Ground-state phase diagram of the 4-state Potts model on the Cairo pentagonal lattice

The infinite Cairo pentagonal lattice has sites (0,0), (4,4) of type A and (1,−3), (−3,−1), (3,1), (−1,3) of type B, repeated with periods (8,0) and (0,8), with metric R² = x² + y². Each site has one of 4 colours s, and H = Σ J δ(sᵢ, sⱼ), counting each pair once, with couplings labelled by symmetry class.

class | R² | example | pairs per site
1 | 8 | (5,−1) to (3,1), B–B | 1/3
2 | 10 | (0,0) to (3,1), A–B | 4/3
4 | 26 | (0,0) to (1,5), A–B | 4/3

Bound the ground-state energy per site, E₀, for all real J₁, J₂ and J₄.

With spatial averages P = ⟨δ(sᵢ, sⱼ)⟩, the energy per site is E = (1/3)J₁P₁ + (4/3)J₂P₂ + (4/3)J₄P₄. An inequality that holds in every state of a small cluster can be averaged over all the cluster's symmetry images. That makes it a linear constraint on these moments in any configuration, periodic or not. Below, a, b, c, … are the values on a cluster's sites, in order, and brackets give the classes of their pairs.

On the triangle a (5,−1), b (0,0), c (3,1) [ac in class 1; bc in 2; ab in 4], weights 1, 1, −1 give ⟨Σ N²⟩ = 3 − 2P₁ − 2P₂ + 2P₄ ≥ 1, or L₁ = 1 − P₁ − P₂ + P₄ ≥ 0. Here N is the total weight of the sites of one colour, and 4 integers with a given sum have the least Σ N² when as equal as possible.
On the sites of L₁, weights −1, 1, 1 give ⟨Σ N²⟩ = 3 − 2P₁ + 2P₂ − 2P₄ ≥ 1, or L₂ = 1 − P₁ + P₂ − P₄ ≥ 0.
On the sites of L₁, weights 1, −1, 1 give ⟨Σ N²⟩ = 3 + 2P₁ − 2P₂ − 2P₄ ≥ 1, or L₃ = 1 + P₁ − P₂ − P₄ ≥ 0.
On the 4-site cluster a (4,4), b (3,1), c (0,0), d (−1,3) [ab, bc, cd in 2; da in 4], one of a = b, b = c, c = d, d ≠ a must fail. Their failure rates obey 3(1 − P₂) + (P₄) ≥ 1, or L₄ = 2 − 3P₂ + P₄ ≥ 0.
On a (0,0), b (5,−1), c (4,4), d (−1,3) [da in 2; ab, bc, cd in 4], one of a = b, b = c, c = d, d ≠ a must fail. Their failure rates obey 3(1 − P₄) + (P₂) ≥ 1, or L₅ = 2 + P₂ − 3P₄ ≥ 0.
On (4,−4), (0,0), (3,1) [bc in 2; ac in 4; ab in a further class 5, with R² = 32], weights 1, −1, 1 give ⟨Σ N²⟩ = 3 − 2P₂ + 2P₄ − 2P₅ ≥ 1, or 1 − P₂ + P₄ − P₅ ≥ 0. On a (5,−1), b (0,0), c (3,1), d (4,4) [ac in 1; bc, cd in 2; ab, ad in 4; bd in 5], weights 1, 1, −1, 1 give ⟨Σ N²⟩ = 4 − 2P₁ − 4P₂ + 4P₄ + 2P₅ ≥ 1+1, or 1 − P₁ − 2P₂ + 2P₄ + P₅ ≥ 0. Adding these two cancels P₅ and leaves L₆ = 2 − P₁ − 3P₂ + 3P₄ ≥ 0.
On (4,−4), (0,0), (3,1) [bc in 2; ac in 4; ab in 5], weights −1, 1, 1 give ⟨Σ N²⟩ = 3 + 2P₂ − 2P₄ − 2P₅ ≥ 1, or 1 + P₂ − P₄ − P₅ ≥ 0. On a (5,−1), b (0,0), c (3,1), d (4,4) [ac in 1; bc, cd in 2; ab, ad in 4; bd in 5], weights −1, 1, 1, 1 give ⟨Σ N²⟩ = 4 − 2P₁ + 4P₂ − 4P₄ + 2P₅ ≥ 1+1, or 1 − P₁ + 2P₂ − 2P₄ + P₅ ≥ 0. Adding these two cancels P₅ and leaves L₇ = 2 − P₁ + 3P₂ − 3P₄ ≥ 0.

These, with the obvious P₁ ≥ 0, P₂ ≥ 0 and P₄ ≥ 0, enclose a polytope with 11 vertices. As E is linear, its least value at a vertex bounds E₀ from below.

vertex | k with Lₖ = 0 | P₁ | P₂ | P₄ | E
I | 1, 2, 3, 4, 5 | 1 | 1 | 1 | (J₁ + 4J₂ + 4J₄)/3
II | 1, 2 | 1 | 0 | 0 | J₁/3
III | – | 0 | 0 | 0 | 0
IV | 1, 4, 6 | 1/2 | 3/4 | 1/4 | (J₁ + 6J₂ + 2J₄)/6
V | 1, 6 | 1/2 | 1/2 | 0 | (J₁ + 4J₂)/6
VI | 2, 5, 7 | 1/2 | 1/4 | 3/4 | (J₁ + 2J₂ + 6J₄)/6
VII | 2, 7 | 1/2 | 0 | 1/2 | (J₁ + 4J₄)/6
VIII | 3, 4 | 0 | 3/4 | 1/4 | (3J₂ + J₄)/3
IX | 3, 5 | 0 | 1/4 | 3/4 | (J₂ + 3J₄)/3
X | 4, 6 | 0 | 2/3 | 0 | 8J₂/9
XI | 5, 7 | 0 | 0 | 2/3 | 8J₄/9

Periodic structures realize these:
I: colour 1 everywhere.
II: colour 1 where x ≡ 0 mod 8; colour 2 for 4; colour 3 for 3, 5; otherwise colour 4 (6-site cell).
III: colour 1 where x ≡ 1 mod 8; colour 2 for 5; colour 3 for 0, 4; otherwise colour 4 (6-site cell).
IV: colour 1 where x + y ≡ 0, 2, 12, 14 mod 16; otherwise colour 2 (12-site cell).
V: colour 1 where x − y ≡ 4 mod 16; colour 2 for 12; colour 3 for 6, 8, 10; otherwise colour 4 (12-site cell).
VI: colour 1 where x + y ≡ 0, 6, 10 mod 16; otherwise colour 2 (12-site cell).
VII: colour 1 where x − y ≡ 4 mod 16; colour 2 for 12; colour 3 for 2, 8, 14; otherwise colour 4 (12-site cell).
VIII: colour 1 at (1,−3), (−3,−1), (0,0), (3,1), (−1,3); otherwise colour 2, with periods (8,8), (8,−8) (12-site cell).
IX: colour 1 where x − 3y ≡ 0, 2, 14 mod 16; otherwise colour 2 (12-site cell).
X: colour 1 where 3x + 4y ≡ 0, 5, 13, 15, 20, 28, 33, 35, 43 mod 48; colour 2 for 3, 7, 8, 12, 16, 17, 21, 25, 47; colour 3 for 4, 9, 11, 19, 24, 29, 37, 39, 44; otherwise colour 4 (36-site cell).
XI: colour 1 at (−3,−9), (−1,−5), (4,−4), (9,−3), (0,0), (−5,1), (1,5), (−1,11), (0,16); colour 2 at (3,−7), (5,−1), (−1,3), (4,4), (−3,7), (8,8), (3,9), (−4,12), (1,13); colour 3 at (5,−9), (0,−8), (7,−5), (−4,−4), (1,−3), (8,0), (3,1), (9,5), (7,11); otherwise colour 4, with periods (16,0), (8,24) (36-site cell).

As all 11 are realized, the bound is always exact. A realized vertex is a ground state wherever no adjacent vertex (in brackets) is lower, for example:
V: J₁ ≥ 4J₂ (II), J₂ + J₄ ≥ 0 (IV), 4J₂ ≥ 3J₁ (X).
VI: J₁ + 6J₂ + 2J₄ ≥ 0 (I), J₂ + J₄ ≤ 0 (VII), 3J₁ + 6J₂ + 2J₄ ≤ 0 (XI).
VII: J₁ ≥ 4J₄ (II), J₂ + J₄ ≥ 0 (VI), 4J₄ ≥ 3J₁ (XI).
VIII: J₁ + J₂ + 3J₄ ≥ 0 (I), J₄ ≥ J₂ (IX), J₂ + 3J₄ ≤ 0 (X).
IX: J₁ + 3J₂ + J₄ ≥ 0 (I), J₂ ≥ J₄ (VIII), 3J₂ + J₄ ≤ 0 (XI).
X: J₂ ≤ 0 (III), 3J₁ + 2J₂ + 6J₄ ≥ 0 (IV), 3J₁ ≥ 4J₂ (V), J₂ + 3J₄ ≥ 0 (VIII).
XI: J₄ ≤ 0 (III), 3J₁ + 6J₂ + 2J₄ ≥ 0 (VI), 3J₁ ≥ 4J₄ (VII), 3J₂ + J₄ ≥ 0 (IX).

The last table starts from the box in which each moment has its own range, and admits the Lₖ by cluster size. It counts the region's vertices and those that a structure realizes. The searches whose results were kept took 0.09 s.

inequalities | vertices | realized | relative volume
none | 8 | 3 | 2.32
up to 3 sites | 5 | 3 | 1.16
up to 4 sites | 11 | 11 | 1.00